Bounds from closed walks for the Hubbard model on a chain with four-rings, hexagons and five sites per cell at n = 1

Spin-½ electrons move on an infinite one-dimensional lattice with sites A, B, C, D and E in each cell. Each cell's bonds, with the far end's cell offset in brackets, are of four types:
  α: A–D, A–E
  β: B–D, B–E, C–D, C–E
  γ: A–A(1)
  δ: C–B(1)
Coordination numbers are 4 for A, and 3 for B, C, D and E.

  H = −Σ_bonds t T_ij + Σ_sites U d_i,

with T_ij = Σ_σ (c†_iσ c_jσ + h.c.), n_i = n_i↑ + n_i↓ and d_i = n_i↑ n_i↓. Here t = 1 and U = 2. There is n = 1 electron per site, and e is the ground-state energy per site. What do closed walks prove about e and ⟨d⟩?

Bounds are rounded outwards (lower ones down, upper ones up). Gaps come from the printed bounds, as does the percentage after “at least”, which is rounded down.

The Langer–Mattis bound. The lattice is bipartite, so averaging over particle–hole conjugation makes every ⟨n_iσ⟩ = ½. Then b_iσ = (2n_i,−σ − 1)c_iσ has {b, b†} = 1 and ⟨{c, b†}⟩ = 0, so c and b obey Pauli's principle as two orbitals would. Since d = (c†b + b†c)/4 + n_σ/2, H is quadratic in them apart from U/4 per site, and a level ε of the hopping matrix gives the block [[ε, 0.25], [0.25, 0]] for each spin. Filling the negative levels gives
  e ≥ 0.5 − avg √(ε² + 0.25),
where avg is the mean over that matrix's spectrum. The Fermi sea in a staggered magnetic field ±Δ has ⟨d_i⟩ = ¼ − m_i², m_i being its staggered shift of ⟨n_i↑⟩. With |U|m² ≥ 2Δm − Δ²/|U|,
  e ≤ 0.5 + Δ²/2 − avg √(ε² + Δ²).

At wave number k the levels solve ε⁵ + (2 cos k)ε⁴ − 7ε³ − (6 cos k)ε² + (6 + 4 cos 2k)ε = 0. Let w count the walks of j steps to each site. Then Σw², averaged over the start, is M_2j = avg ε^2j.
  From A, by j:
    1: 1 on A(−1), D, E, A(1). Σw² = 4.
    2: 4 on A; 2 on B, C; 1 on A(−2), D(−1), E(−1), D(1), E(1), A(2). Σw² = 30.
    3: 8 on D, E; 7 on A(−1), A(1); 4 on C(−1), B(1); 2 on B(−1), C(1); 1 on A(−3), D(−2), E(−2), D(2), E(2), A(3). Σw² = 272.
    4: 30 on A; 20 on B, C; 13 on D(−1), E(−1), D(1), E(1); 10 on A(−2), A(2); 4 on C(−2), B(2); 2 on B(−2), C(2); 1 on A(−4), D(−3), E(−3), D(3), E(3), A(4). Σw² = 2622.
    5: 70 on D, E; 66 on A(−1), A(1); 46 on C(−1), B(1); 30 on B(−1), C(1); 16 on 4 sites; 13 on A(−3), A(3); 4 on C(−3), B(3); 2 on B(−3), C(3); 1 on 6 sites. Σw² = 25952.
  From B (and likewise C), by j:
    1: 1 on C(−1), D, E. Σw² = 3.
    2: 3 on B; 2 on A, C; 1 on D(−1), E(−1). Σw² = 19.
    3: 7 on D, E; 5 on C(−1); 4 on A(−1); 2 on B(−1), A(1), B(1). Σw² = 151.
    4: 20 on A; 19 on B; 16 on C; 11 on D(−1), E(−1); 4 on A(−2), D(1), E(1); 2 on C(−2), A(2). Σw² = 1315.
    5: 55 on D, E; 46 on A(−1); 41 on C(−1); 30 on A(1); 24 on B(−1), B(1); 8 on C(1); 6 on D(−2), E(−2); 4 on A(−3); 2 on D(2), E(2), A(3). Σw² = 12063.
    6: 186 on A; 151 on B; 134 on C; 111 on D(−1), E(−1); 62 on A(−2), D(1), E(1); 36 on C(−2), A(2); 12 on B(−2), B(2); 4 on A(−4), D(−3), E(−3), C(2); 2 on D(3), E(3), A(4). Σw² = 114483.
  From D (and likewise E), by j:
    1: 1 on A, B, C. Σw² = 3.
    2: 3 on D, E; 1 on A(−1), C(−1), A(1), B(1). Σw² = 22.
    3: 8 on A; 7 on B, C; 2 on D(−1), E(−1), D(1), E(1); 1 on A(−2), A(2). Σw² = 180.
    4: 22 on D, E; 13 on A(−1), A(1); 11 on C(−1), B(1); 4 on B(−1), C(1); 1 on A(−3), D(−2), E(−2), D(2), E(2), A(3). Σw² = 1586.
    5: 70 on A; 55 on B, C; 28 on D(−1), E(−1), D(1), E(1); 16 on A(−2), A(2); 6 on C(−2), B(2); 2 on B(−2), C(2); 1 on A(−4), D(−3), E(−3), D(3), E(3), A(4). Σw² = 14684.
Carried on to j = 6, this gives M_2 = (4 + 2 × 3 + 2 × 3)/5 = 3.2, M_4 = (30 + 2 × 19 + 2 × 22)/5 = 22.4, M_6 = (272 + 2 × 151 + 2 × 180)/5 = 186.8, M_8 = (2622 + 2 × 1315 + 2 × 1586)/5 = 1684.8, M_10 = 15889.2 and M_12 = 154156.4.

In x = ε², the square root has negative even derivatives and positive odd ones. So Gauss's quadrature overestimates its mean, and Radau's, with an extra node at x = 0, underestimates it.
  One Gauss node, at M_2: e ≥ 0.5 − √(3.2 + 0.25) ≥ −1.3575.
  One Radau node, at M_4/M_2 = 7 with weight M_2²/M_4 = 16/35, and Δ = 0.7: 0.5 + 0.245 − (19/35) × 0.7 − (16/35)√(7 + 0.49) gives e ≤ −0.8861.
More nodes are zeros of the orthogonal polynomials P_(j+1) = εP_j − a_j P_(j−1), with a_j = 3.2, 3.8, 375/152, 35411/11400, ≈2.5979, ≈2.6357. Numbers marked ≈ are rounded from exact fractions, which the later steps use. An equation with ≈ has rounded coefficients, and the nodes solve the exact one. Each sum is of weight × square root, and its bound is certified from unrounded values.
  Gauss, to M_6: 152x² − 1439x + 1200 = 0 at 0.92412 and 8.54299; 0.70128 × 1.08357 + 0.29872 × 2.96530 ≈ 1.64568, so e ≥ −1.1457.
  Radau, to M_8, Δ = 0.55: 600x² − 7544x + 17783 = 0 at 3.14281 and 9.43052; 0.39826 × 0.55000 + 0.39358 × 1.85615 + 0.20816 × 3.11978 ≈ 1.59900, so e ≤ −0.9477.
  Gauss, to M_10: x³ − 15.171x² + 54.233x − 20.51 ≈ 0 at 0.42797, 4.83830 and 9.90495; 0.55375 × 0.82339 + 0.28759 × 2.25573 + 0.15866 × 3.18668 ≈ 1.61028, so e ≥ −1.1103.
  Radau, to M_12, Δ = 0.5: x³ − 17.807x² + 87.372x − 98.628 ≈ 0 at 1.60847, 6.03046 and 10.16800; 0.31544 × 0.50000 + 0.33132 × 1.36326 + 0.22348 × 2.50608 + 0.12976 × 3.22769 ≈ 1.58828, so e ≤ −0.9632.
Walks of 16 steps give −1.1015 ≤ e ≤ −0.9683, and of 24 steps give −1.0965 ≤ e ≤ −0.9705, and of 32 steps give −1.0956 ≤ e ≤ −0.9708, in <0.1 s. By Radau's rule the lower formula is at most −1.0953.

Anderson's bound instead spreads one cell of H − μN over equivalent terms of an operator h on the sites A0 C0 D0 E0 A1 B1, numbered from 1, and takes its lowest level over all particle numbers. Sites are named by position, so B1 is site B of cell 1. The best weights, at μ = 1, round to
  h = −2(T_13 + T_14)/2 − 4(T_23 + T_24)/2 − T_15 − T_26 + 1.69 d_1 + 0.31 d_5 + 4.17 d_2 − 0.17 d_6 + 4(d_3 + d_4)/2 − 0.84 n_1 − 0.16 n_5 − 2.08 n_2 + 0.08 n_6 − 2(n_3 + n_4)/2.
With 0, 1, 2, … electrons the lowest levels are about 0.00, −4.77, −8.64, −10.06, −11.08, −11.637, −11.641, −11.646, −11.08, −10.07, −8.65, −4.77, 0.00. The proved minimum gives e ≥ [−11.6461 + 1 × 5]/5 ≥ −1.3293. A separate certificate, not shown, has less rounded coefficients, and its own minimum over all particle numbers gives −1.3282.
Below, U varies, and the best bounds' gap is relative to |upper bound|.
U | Langer–Mattis | cluster | upper bound | gap
0.5 | −1.3339 | −1.6183 | −1.3017 | 2.5%
1 | −1.2433 | −1.5157 | −1.1858 | 4.8%
2 | −1.0956 | −1.3282 | −0.9708 | 13%
4 | −0.8779 | −1.0221 | −0.6621 | 33%
8 | −0.6118 | −0.6437 | −0.3781 | 62%
The cluster is better in no row. At large U the two formulas tend to −6.4/|U| and −3.2/|U|.

At U = 2, a matrix-product state of bond dimension 100 improves the upper bound to −1.0231, so at least 41% of the gap between the two 32-step bounds lies on the upper side. Thus −1.0956 ≤ e ≤ −1.0231. The lower bound comes from walks of 32 steps, by a separate certificate that is not shown. Since e is concave in U with slope ⟨d⟩, the chord to U = 4 gives ⟨d⟩ ≥ (−0.8779 + 1.0231)/2 ≥ 0.072, and that to U = 0.5 gives ⟨d⟩ ≤ (−1.0231 + 1.3339)/1.5 ≤ 0.208. Uncertified, the 32-step lower bound's slope is 0.132, and the best trial state has 0.172.